Density-matrix bounds for the cyanomethyl anion (H₂CCN⁻) along its umbrella motion at C1, (6e, 5o)

The model geometry is Cs, with these bond lengths in Å: C1–C2 1.39; C2–N 1.19; C1–H1, C1–H2 1.09. Angles: C1–C2–N 180°, H1–C1–C2 119°, H1–C1–H2 116°. The three bonds of C1 make equal angles θ with a plane through it, and are tilted rigidly, at fixed azimuths, to θ = 0°, 10°, 15°, 20°, 25°, 30° and 40°. At each point H is the Coulomb Hamiltonian of 6 electrons in the 5 natural orbitals of a ¹A′ CASSCF/cc-pVDZ solution, with 8 inner orbitals (7 a′, 1 a″) kept full. This finite model is defined by its integrals in double precision, and its lower bounds say nothing about the continuum.

Orbitals at 10° (Cs labels; main atomic weights):
1 (a′): on N; N 2s 51%, N 2p 40%
2 (a′): π(C2–N); N 2p 67%, C2 2p 27%
3 (a″): π(C2–N); N 2p 55%, C2 2p 44%
4 (a″): π*(C2–N); C2 2p 51%, N 2p 45%
5 (a′): π*(C1–C2, C2–N); C2 2p 51%, N 2p 33%

E(θ) is H's lowest singlet eigenvalue, in millihartree (mEh) from −131.300 hartree. The correlation energy will mean its depth below the restricted Hartree–Fock solution of H that is reached from Φ, the closed-shell determinant of these orbitals with most weight in that state. How do the lower bounds hold up along this path, and do MP2 or coupled cluster fall below them?

Energy bounds are rounded outwards (lower ones down, upper ones up), and MP2, CCSD and CCSD(T) energies towards E. The bounds' gaps, and the percentages that follow, come from the printed numbers.

⟨H⟩ is linear in the one- and two-electron density matrices (the moments), so its minimum under conditions that every state obeys is a lower bound, here certified in interval arithmetic. The minimizing moments are called the optimum. With annihilators a, occupations n = a†a and their total N, ⟨B†B⟩ ≥ 0 for any linear combination B of monomials aa (D), a†a† (Q) or a†a (G). For aaa (T1) or a†aa (T2), the three-electron terms cancel in ⟨B†B + BB†⟩ ≥ 0. The moments are spin-invariant, and obey the sum rules ⟨X(N − 6)⟩ = ⟨XS_z⟩ = 0 for X = 1 or a†a.

Full CI gives the trial state Ψ (¹A′), which is numerically exact, so the gaps below are the lower bounds' own slack.
θ | natural occupations | weight of Φ | correlation energy | E ≤
0° | 1.99 1.95 1.94 0.06 0.05 | 0.95 | 74.4 | −74.175
10° | 1.99 1.95 1.94 0.06 0.05 | 0.95 | 75.1 | −75.591
15° | 1.99 1.95 1.94 0.06 0.05 | 0.95 | 75.8 | −76.312
20° | 1.99 1.95 1.94 0.06 0.05 | 0.94 | 76.5 | −75.529
25° | 1.99 1.95 1.94 0.06 0.05 | 0.94 | 76.9 | −71.724
30° | 1.99 1.95 1.94 0.06 0.05 | 0.94 | 77.1 | −63.215
40° | 1.99 1.95 1.95 0.06 0.05 | 0.95 | 76.0 | −24.846

Lower bounds, with each gap as a share of the correlation energy:
θ | DQ | DQG | DQG+T1 | DQG+T1+T2
0° | −263.0 (254%) | −76.48 (3.1%) | −75.850 (2.3%) | −74.702 (0.71%)
10° | −266.4 (254%) | −77.92 (3.1%) | −77.294 (2.3%) | −76.139 (0.73%)
15° | −268.9 (254%) | −78.66 (3.1%) | −78.043 (2.3%) | −76.881 (0.75%)
20° | −269.8 (254%) | −77.90 (3.1%) | −77.284 (2.3%) | −76.119 (0.77%)
25° | −267.1 (254%) | −74.10 (3.1%) | −73.496 (2.3%) | −72.332 (0.79%)
30° | −258.8 (254%) | −65.58 (3.1%) | −64.990 (2.3%) | −63.833 (0.80%)
40° | −217.0 (253%) | −27.12 (3.0%) | −26.574 (2.3%) | −25.454 (0.80%)
mean seconds | 0.05 | 0.1 | 0.1 | 0.4

Next is the DQG optimum, uncertified. An eigenvalue is the least value of a condition's mean square over B with coefficients of norm 1 (– if above −10⁻⁵).
θ | DQG gap | largest difference from Ψ's occupations | T1 eigenvalue | T2 eigenvalue | gap closed by T1
0° | 2.305 | 0.0053 | −0.0026 | −0.0039 | 27%
10° | 2.329 | 0.0053 | −0.0027 | −0.0039 | 27%
15° | 2.348 | 0.0053 | −0.0027 | −0.0039 | 26%
20° | 2.371 | 0.0052 | −0.0028 | −0.0039 | 26%
25° | 2.376 | 0.0050 | −0.0029 | −0.0039 | 25%
30° | 2.365 | 0.0049 | −0.0029 | −0.0039 | 25%
40° | 2.274 | 0.0045 | −0.0028 | −0.0038 | 24%

At 10°, Ψ has the leading weights |22200⟩ 0.946, |21111⟩ 0.021, |22020⟩ 0.018 (digits are occupations of that point's natural orbitals, in order). The DQG optimum violates T2, for example on orbitals 2, 3 [π(C2–N)], 4 [π*(C2–N)] and 5 [π*(C1–C2, C2–N)]. Take B₁ = a†₂↓a₅↑a₃↑ and B₂ = a†₅↓a₅↑a₄↑ (braces are anticommutators).
rounded mean of | Ψ | DQG
{B₁†, B₁} = (1−n₂↓)n₃↑n₅↑ + n₂↓(1−n₃↑)(1−n₅↑) = n₂↓ − n₂↓n₃↑ − n₂↓n₅↑ + n₃↑n₅↑ | 0.0293 | 0.0320
{B₂†, B₂} = n₄↑n₅↑(1−n₅↓) + (1−n₄↑)(1−n₅↑)n₅↓ | 0.0066 | 0.0057
{B₁†, B₂} = [n₅↑ + (1−n₅↑)]a†₃↑a†₅↓a₄↑a₂↓ = a†₃↑a†₅↓a₄↑a₂↓ | −0.0138 | −0.0152
In the last column the cross term's size exceeds the Cauchy–Schwarz limit √(0.0320×0.0057) = 0.0135. For B = B₁ + 2B₂, ⟨B†B + BB†⟩ = 0.0320 + 4×0.0057 − 4×0.0152 = −0.0060, against 0.0005 in Ψ. Alone, this 2×2 block gives E ≥ −77.78, closing 6.0% of the gap.

That optimum also violates T1, for example on orbitals 3 [π(C2–N)], 4 [π*(C2–N)] and 5 [π*(C1–C2, C2–N)]. Take B₁ = a₅↑a₄↑a₃↓ and B₂ = a₅↓a₄↑a₃↑.
rounded mean of | Ψ | DQG
{B₁†, B₁} = n₃↓n₄↑n₅↑ + (1−n₃↓)(1−n₄↑)(1−n₅↑) = 1 − n₃↓ − n₄↑ − n₅↑ + n₃↓n₄↑ + n₃↓n₅↑ + n₄↑n₅↑ | 0.0066 | 0.0058
{B₂†, B₂} = n₃↑n₄↑n₅↓ + (1−n₃↑)(1−n₄↑)(1−n₅↓) | 0.0011 | 0.0014
{B₁†, B₂} = [n₄↑ + (1−n₄↑)]a†₃↓a†₅↑a₅↓a₃↑ = a†₃↓a†₅↑a₅↓a₃↑ | 0.0027 | 0.0039
For B = B₁ − 2B₂, the last column gives ⟨B†B + BB†⟩ = 0.0058 + 4×0.0014 − 4×0.0039 = −0.0042, against 0.0002 in Ψ. Alone, this 2×2 block gives E ≥ −77.89, closing 1.3% of the gap.

At 25°, where the DQG gap is largest in mEh, Ψ has the leading weights |22200⟩ 0.945, |21111⟩ 0.021, |22020⟩ 0.017. The DQG optimum violates T2, for example on orbitals 2, 3 [π(C2–N)] and 4, 5 [π*(C2–N)]. Take B₁ = a†₅↓a₄↓a₄↑ and B₂ = a†₂↓a₄↓a₃↑.
rounded mean of | Ψ | DQG
{B₁†, B₁} = n₄↑n₄↓(1−n₅↓) + (1−n₄↑)(1−n₄↓)n₅↓ = n₅↓ + n₄↑n₄↓ − n₄↑n₅↓ − n₄↓n₅↓ | 0.0329 | 0.0342
{B₂†, B₂} = (1−n₂↓)n₃↑n₄↓ + n₂↓(1−n₃↑)(1−n₄↓) | 0.0071 | 0.0055
{B₁†, B₂} = [n₄↓ + (1−n₄↓)]a†₂↓a†₄↑a₅↓a₃↑ = a†₂↓a†₄↑a₅↓a₃↑ | 0.0140 | 0.0154
In the last column the cross term's size exceeds the Cauchy–Schwarz limit √(0.0342×0.0055) = 0.0137. For B = B₁ − 2B₂, ⟨B†B + BB†⟩ = 0.0342 + 4×0.0055 − 4×0.0154 = −0.0054, against 0.0053 in Ψ. Alone, this 2×2 block gives E ≥ −74.06, closing 1.7% of the gap.

That optimum also violates T1, for example on orbitals 2, 3 [π(C2–N)] and 4, 5 [π*(C2–N)]. Take B₁ = a₄↓a₄↑a₂↑ and B₂ = a₅↑a₄↑a₃↓.
rounded mean of | Ψ | DQG
{B₁†, B₁} = n₂↑n₄↑n₄↓ + (1−n₂↑)(1−n₄↑)(1−n₄↓) = 1 − n₂↑ − n₄↑ − n₄↓ + n₂↑n₄↑ + n₂↑n₄↓ + n₄↑n₄↓ | 0.0313 | 0.0341
{B₂†, B₂} = n₃↓n₄↑n₅↑ + (1−n₃↓)(1−n₄↑)(1−n₅↑) | 0.0067 | 0.0060
{B₁†, B₂} = [n₄↑ + (1−n₄↑)]a†₂↑a†₄↓a₅↑a₃↓ = a†₂↑a†₄↓a₅↑a₃↓ | 0.0140 | 0.0154
In the last column the cross term's size exceeds the Cauchy–Schwarz limit √(0.0341×0.0060) = 0.0143. For B = B₁ − 2B₂, ⟨B†B + BB†⟩ = 0.0341 + 4×0.0060 − 4×0.0154 = −0.0035, against 0.0021 in Ψ. Alone, this 2×2 block gives E ≥ −74.07, closing 1.3% of the gap.

At 40°, Ψ has the leading weights |22200⟩ 0.946, |21111⟩ 0.021, |22020⟩ 0.015. The DQG optimum violates T2, for example on orbitals 2, 3 [π(C2–N)] and 4, 5 [π*(C2–N)]. Take B₁ = a†₅↓a₄↓a₄↑ and B₂ = a†₂↓a₄↓a₃↑.
rounded mean of | Ψ | DQG
{B₁†, B₁} = n₄↑n₄↓(1−n₅↓) + (1−n₄↑)(1−n₄↓)n₅↓ = n₅↓ + n₄↑n₄↓ − n₄↑n₅↓ − n₄↓n₅↓ | 0.0318 | 0.0325
{B₂†, B₂} = (1−n₂↓)n₃↑n₄↓ + n₂↓(1−n₃↑)(1−n₄↓) | 0.0071 | 0.0055
{B₁†, B₂} = [n₄↓ + (1−n₄↓)]a†₂↓a†₄↑a₅↓a₃↑ = a†₂↓a†₄↑a₅↓a₃↑ | 0.0137 | 0.0150
In the last column the cross term's size exceeds the Cauchy–Schwarz limit √(0.0325×0.0055) = 0.0134. For B = B₁ − 2B₂, ⟨B†B + BB†⟩ = 0.0325 + 4×0.0055 − 4×0.0150 = −0.0055, against 0.0054 in Ψ. Alone, this 2×2 block, the better of two tried, gives E ≥ −27.10, closing 0.9% of the gap.

MP2, CCSD (iterated from the CISD amplitudes) and CCSD(T) are floating-point values for the same H, on the restricted Hartree–Fock solution that Φ relaxes to.
θ | HOMO–LUMO gap (hartree) | MP2 | CCSD | CCSD(T)
0° | 0.76 | −62.1 | −73.26 | −73.57
10° | 0.76 | −63.5 | −74.66 | −74.97
15° | 0.77 | −64.3 | −75.38 | −75.68
20° | 0.77 | −63.5 | −74.59 | −74.88
25° | 0.78 | −59.8 | −70.79 | −71.07
30° | 0.79 | −51.4 | −62.28 | −62.56
40° | 0.81 | −13.3 | −23.94 | −24.22
All the values shown lie above the upper bounds, and so above E.

One point's lower bound and another's upper bound enclose E(0°) − E(15°), which the trial energies put at 2.137.
conditions | at least | at most | width over that
DQG | −76.48 − (−76.312) = −0.168 | −74.175 − (−78.66) = 4.485 | 218%
DQG+T1 | −75.850 − (−76.312) = 0.462 | −74.175 − (−78.043) = 3.868 | 159%
DQG+T1+T2 | −74.702 − (−76.312) = 1.61 | −74.175 − (−76.881) = 2.706 | 51%
DQG+T1+T2 proves that 15° is the lowest of these points in this orbital space, whereas DQG+T1 cannot rule out 10° or 20°.